Anderson's cluster bound for the three-state quantum Potts model on the infinite kagome lattice

Each site is bonded to its four nearest neighbours. Each site has one of three colours. A bond with equal colours has energy J, and each change of one site's colour has amplitude −h. Enclose the ground-state energy per site, e₀, for
  (a) J = −3; h = 2
  (b) J = −3; h = 1
  (c) J = −3; h = 4

Bounds are rounded outwards (lower ones down, upper ones up). Percentages come from the rounded numbers as printed.

(a) The lattice contains a triangle, with bonds 1–2, 1–3, 2–3. Let K be the same model on this cluster, with J = −3; h = 1. Its couplings total ΣJ = −9, Σh = 3, which is what H has for 3/2 sites, counting half of each bond at a site. The lattice's symmetries reach every site and every bond, so all copies of K add up to a multiple of H. Hence e₀ is at least K's lowest level divided by that number of sites.

No off-diagonal element is positive, so by Perron–Frobenius some ground state is nonnegative and has every symmetry. Up to the site permutations (1 2 3) and (1 2), and renaming the colours, the amplitudes (with their weights) are ψ₁ on AAA (3), ψ₂ on AAB (18), ψ₃ on ABC (6). The weight w counts the configurations that share an amplitude. K is symmetric for the squared norm Σ wψ², and ⟨K⟩ = Σ wψ(Kψ)/Σ wψ². On the amplitudes, K acts as
  (Kψ)₁ = −9ψ₁ − 6ψ₂
  (Kψ)₂ = −ψ₁ − 6ψ₂ − 2ψ₃
  (Kψ)₃ = −6ψ₂
For any positive ψ, the lowest level is a weighted average of the entry-by-entry ratios Kψ/ψ, as the overlap of ψ with that nonnegative ground state shows. So the least ratio is a lower bound (Barta). ψ = (57, 16, 9) gives Kψ = (−609, −171, −96), so e₀ ≥ (−171/16)/(3/2) = −57/8 = −7.125.

For an upper bound, give every site the unnormalized amplitudes (9, 2, 2). Two colours agree with probability 6593/7921, and the operator that sums all changes of a site's colour has the mean 80/89. With 2 bonds per site, e₀ ≤ −6·(6593/7921) − 2·(80/89) ≤ −6.7918.

Hence −7.125 ≤ e₀ ≤ −6.7918, a gap of 7.0% of the trial energy's depth below the spectrum's mean (at −2).

(b) The lattice contains a star with four arms, with bonds 1–2, 1–3, 1–4, 1–5. Let K be the same model on this cluster, with J = −12; h = 4 on site 1 and 1 elsewhere. Its couplings total ΣJ = −48, Σh = 8, which is what H has for 8 sites.

Up to the site permutations (2 3 4 5) and (2 3), and renaming the colours, the amplitudes (with their weights) are ψ₁ on AAAAA (3), ψ₂ on AAAAB (24), ψ₃ on AAABB (36), ψ₄ on AAABC (36), ψ₅ on AABBB (24), ψ₆ on AABBC (72), ψ₇ on ABBBB (6), ψ₈ on ABBBC (24), ψ₉ on ABBCC (18). Now
  (Kψ)₁ = −48ψ₁ − 8ψ₂ − 8ψ₇
  (Kψ)₂ = −ψ₁ − 37ψ₂ − 3ψ₃ − 3ψ₄ − 4ψ₅ − 4ψ₈
  (Kψ)₃ = −2ψ₂ − 28ψ₃ − 2ψ₄ − 2ψ₅ − 2ψ₆ − 4ψ₉
  (Kψ)₄ = −2ψ₂ − 2ψ₃ − 24ψ₄ − 12ψ₆
  (Kψ)₅ = −4ψ₂ − 3ψ₃ − 12ψ₅ − 3ψ₆ − ψ₇ − 5ψ₈
  (Kψ)₆ = −ψ₃ − 6ψ₄ − ψ₅ − 18ψ₆ − ψ₈ − ψ₉
  (Kψ)₇ = −4ψ₁ − 4ψ₅ − 4ψ₇ − 4ψ₈
  (Kψ)₈ = −4ψ₂ − 5ψ₅ − 3ψ₆ − ψ₇ − 3ψ₉
  (Kψ)₉ = −8ψ₃ − 4ψ₆ − 4ψ₈
ψ = (97, 10, 2, 2, 2, 1, 9, 2, 1) gives Kψ = (−4808, −495, −90, −84, −92, −37, −440, −65, −28), so e₀ ≥ (−4808/97)/8 = −601/97 ≥ −6.1959.

For an upper bound, give every site the unnormalized amplitudes (9, 1, 1). Two colours agree with probability 6563/6889, and the operator that sums all changes of a site's colour has the mean 38/83. With 2 bonds per site, e₀ ≤ −6·(6563/6889) − 38/83 ≤ −6.1739.

Hence −6.1959 ≤ e₀ ≤ −6.1739, a gap of 0.53% of the trial energy's depth below the spectrum's mean (at −2).

(c) The lattice contains a star with four arms, with bonds 1–2, 1–3, 1–4, 1–5. Let K be the same model on this cluster, with J = −3; h = 4 on site 1 and 1 elsewhere. Its couplings total ΣJ = −12, Σh = 8, which is what H has for 2 sites.

Now
  (Kψ)₁ = −12ψ₁ − 8ψ₂ − 8ψ₇
  (Kψ)₂ = −ψ₁ − 10ψ₂ − 3ψ₃ − 3ψ₄ − 4ψ₅ − 4ψ₈
  (Kψ)₃ = −2ψ₂ − 10ψ₃ − 2ψ₄ − 2ψ₅ − 2ψ₆ − 4ψ₉
  (Kψ)₄ = −2ψ₂ − 2ψ₃ − 6ψ₄ − 12ψ₆
  (Kψ)₅ = −4ψ₂ − 3ψ₃ − 3ψ₅ − 3ψ₆ − ψ₇ − 5ψ₈
  (Kψ)₆ = −ψ₃ − 6ψ₄ − ψ₅ − 9ψ₆ − ψ₈ − ψ₉
  (Kψ)₇ = −4ψ₁ − 4ψ₅ − 4ψ₇ − 4ψ₈
  (Kψ)₈ = −4ψ₂ − 5ψ₅ − 3ψ₆ − ψ₇ − 3ψ₉
  (Kψ)₉ = −8ψ₃ − 4ψ₆ − 4ψ₈
ψ = (91, 59, 44, 42, 38, 34, 39, 32, 30) gives Kψ = (−1876, −1219, −906, −866, −783, −702, −800, −657, −616), so e₀ ≥ (−1219/59)/2 = −1219/118 ≥ −10.3306.

For an upper bound, give every site the unnormalized amplitudes (1, 1, 1). Two colours agree with probability 1/3, and the operator that sums all changes of a site's colour has the mean 2. With 2 bonds per site, e₀ ≤ −6·(1/3) − 4·2 = −10.

Hence −10.3306 ≤ e₀ ≤ −10, a gap of 4.1% of the trial energy's depth below the spectrum's mean (at −2).